Positive operators on three qubits: is (A + B)² ≥ A²?

X, Y, Z are Pauli matrices, and a string is a product of them. Show that A and B are nonnegative, and decide whether (A + B)² ≥ A², as it would be for numbers.
  (a) A = 4 − 2Z₁X₂ − X₁X₃; B = 8 − 3X₁X₂ − 4X₂X₃ − 3X₂Z₃
  (b) A = 2 + Z₁X₂ + X₁X₃; B = 6 − X₁X₂ − 3X₂X₃ − 4X₂Z₃
  (c) A = 4 − 2Z₁X₂ + 3X₁X₃; B = 9 − 3X₁X₂ − 4X₂X₃ − 4X₂Z₃
  (d) A = 6 + 4Z₁X₂ + 4X₁X₃; B = 9 + 4X₁X₂ − 4X₂X₃ − 2X₂Z₃

Bounds are rounded outwards (lower ones down, upper ones up).

(a) A sum Σ aP of mutually anticommuting strings squares to Σ a², so it is at least −√(Σ a²). Splitting the terms into such groups,
  −2Z₁X₂ − X₁X₃ ≥ −√(4 + 1) = −√5
and A ≥ 4 − √5 ≥ 1.76. Likewise
  −4X₂X₃ − 3X₂Z₃ ≥ −√(16 + 9) = −5
  −3X₁X₂ ≥ −3
and B ≥ 0. If A and B commuted, that would settle it. But AB − BA = 12iY₁ − 6iX₁X₂Y₃.

Anticommuting pairs drop out of the symmetric product: AB + BA = 64 + 16Z₁X₃ + 12Z₁Z₃ − 32Z₁X₂ − 26X₂X₃ − 16X₁X₂ − 16X₁X₃ − 24X₂Z₃, and B² = 98 + 24X₁X₃ + 18X₁Z₃ − 48X₁X₂ − 64X₂X₃ − 48X₂Z₃. The question is whether M = (A + B)² − A² = AB + BA + B² = 162 + 2H is nonnegative, where H = 8Z₁X₃ + 6Z₁Z₃ − 16Z₁X₂ − 45X₂X₃ − 32X₁X₂ + 4X₁X₃ − 36X₂Z₃ + 9X₁Z₃.

Take these blocks side by side (unnormalized, with Z = 1 on ↑):
  4|↑⟩ + 3|↓⟩ on site 1, with ⟨X₁⟩ = 24/25, ⟨Z₁⟩ = 7/25
  |↑⟩ + |↓⟩ on site 2, with ⟨X₂⟩ = 1
  2|↑⟩ + |↓⟩ on site 3, with ⟨X₃⟩ = 4/5, ⟨Z₃⟩ = 3/5
A term's mean is the product of its parts' means in the blocks. This gives ⟨H⟩ = 8·(7/25)·(4/5) + 6·(7/25)·(3/5) − 16·(7/25) − 45·(4/5) − 32·(24/25) + 4·(24/25)·(4/5) − 36·(3/5) + 9·(24/25)·(3/5) = −81.744. Then ⟨M⟩ = 162 + 2·(−81.744) = −1.488, so the inequality is false. M's least eigenvalue (uncertified) is about −1.693.

(b) Grouping the terms,
  Z₁X₂ + X₁X₃ ≥ −√(1 + 1) = −√2
and A ≥ 2 − √2 ≥ 0.58. Likewise
  −3X₂X₃ − 4X₂Z₃ ≥ −√(9 + 16) = −5
  −X₁X₂ ≥ −1
and B ≥ 0. But AB − BA = −2iY₁ + 8iX₁X₂Y₃.

Now AB + BA = 24 − 6Z₁X₃ − 8Z₁Z₃ + 12Z₁X₂ − 14X₂X₃ − 10X₁X₂ + 12X₁X₃ − 16X₂Z₃, and B² = 62 + 6X₁X₃ + 8X₁Z₃ − 12X₁X₂ − 36X₂X₃ − 48X₂Z₃. The question is whether M = AB + BA + B² = 86 + 2H is nonnegative, where H = −3Z₁X₃ − 4Z₁Z₃ + 6Z₁X₂ − 25X₂X₃ − 11X₁X₂ + 9X₁X₃ − 32X₂Z₃ + 4X₁Z₃.

Take these blocks side by side:
  2|↑⟩ + 3|↓⟩ on site 1, with ⟨X₁⟩ = 12/13, ⟨Z₁⟩ = −5/13
  |↑⟩ + |↓⟩ on site 2, with ⟨X₂⟩ = 1
  4|↑⟩ + |↓⟩ on site 3, with ⟨X₃⟩ = 8/17, ⟨Z₃⟩ = 15/17
This gives ⟨H⟩ = −3·(−5/13)·(8/17) − 4·(−5/13)·(15/17) + 6·(−5/13) − 25·(8/17) − 11·(12/13) + 9·(12/13)·(8/17) − 32·(15/17) + 4·(12/13)·(15/17) = −9590/221 ≤ −43.3936. Then ⟨M⟩ = 86 + 2·(−9590/221) = −174/221 ≤ −0.7873, so the inequality is false. M's least eigenvalue is about −0.881.

(c) Grouping the terms,
  −2Z₁X₂ + 3X₁X₃ ≥ −√(4 + 9) = −√13
and A ≥ 4 − √13 ≥ 0.39. Likewise
  −4X₂X₃ − 4X₂Z₃ ≥ −√(16 + 16) = −4√2
  −3X₁X₂ ≥ −3
and B ≥ 6 − 4√2 ≥ 0.34. But AB − BA = 12iY₁ + 24iX₁X₂Y₃.

Now AB + BA = 72 + 16Z₁X₃ + 16Z₁Z₃ − 36Z₁X₂ − 50X₂X₃ − 48X₁X₂ + 54X₁X₃ − 32X₂Z₃, and B² = 122 + 24X₁X₃ + 24X₁Z₃ − 54X₁X₂ − 72X₂X₃ − 72X₂Z₃. The question is whether M = AB + BA + B² = 194 + 2H is nonnegative, where H = 8Z₁X₃ + 8Z₁Z₃ − 18Z₁X₂ − 61X₂X₃ − 51X₁X₂ + 39X₁X₃ − 52X₂Z₃ + 12X₁Z₃.

Take these blocks side by side:
  3|↑⟩ + 2|↓⟩ on site 1, with ⟨X₁⟩ = 12/13, ⟨Z₁⟩ = 5/13
  |↑⟩ + |↓⟩ on site 2, with ⟨X₂⟩ = 1
  4|↑⟩ + |↓⟩ on site 3, with ⟨X₃⟩ = 8/17, ⟨Z₃⟩ = 15/17
This gives ⟨H⟩ = 8·(5/13)·(8/17) + 8·(5/13)·(15/17) − 18·(5/13) − 61·(8/17) − 51·(12/13) + 39·(12/13)·(8/17) − 52·(15/17) + 12·(12/13)·(15/17) ≤ −97.7104. Then ⟨M⟩ ≤ 194 + 2·(−97.7104) = −1.4208, so the inequality is false. M's least eigenvalue is about −1.966.

(d) Grouping the terms,
  4Z₁X₂ + 4X₁X₃ ≥ −√(16 + 16) = −4√2
and A ≥ 6 − 4√2 ≥ 0.34. Likewise
  −4X₂X₃ − 2X₂Z₃ ≥ −√(16 + 4) = −2√5
  4X₁X₂ ≥ −4
and B ≥ 5 − 2√5 ≥ 0.52. But AB − BA = 32iY₁ + 16iX₁X₂Y₃.

Now AB + BA = 108 − 32Z₁X₃ − 16Z₁Z₃ + 72Z₁X₂ − 16X₂X₃ + 16X₁X₂ + 72X₁X₃ − 24X₂Z₃, and B² = 117 − 32X₁X₃ − 16X₁Z₃ + 72X₁X₂ − 72X₂X₃ − 36X₂Z₃. The question is whether M = AB + BA + B² = 225 + 4H is nonnegative, where H = −8Z₁X₃ − 4Z₁Z₃ + 18Z₁X₂ − 22X₂X₃ + 22X₁X₂ + 10X₁X₃ − 15X₂Z₃ − 4X₁Z₃.

Take these blocks side by side:
  3|↑⟩ − 4|↓⟩ on site 1, with ⟨X₁⟩ = −24/25, ⟨Z₁⟩ = −7/25
  |↑⟩ + |↓⟩ on site 2, with ⟨X₂⟩ = 1
  3|↑⟩ + 2|↓⟩ on site 3, with ⟨X₃⟩ = 12/13, ⟨Z₃⟩ = 5/13
This gives ⟨H⟩ = −8·(−7/25)·(12/13) − 4·(−7/25)·(5/13) + 18·(−7/25) − 22·(12/13) + 22·(−24/25) + 10·(−24/25)·(12/13) − 15·(5/13) − 4·(−24/25)·(5/13) = −3713/65 ≤ −57.1230. Then ⟨M⟩ = 225 + 4·(−3713/65) = −227/65 ≤ −3.4923, so the inequality is false. M's least eigenvalue is about −3.798.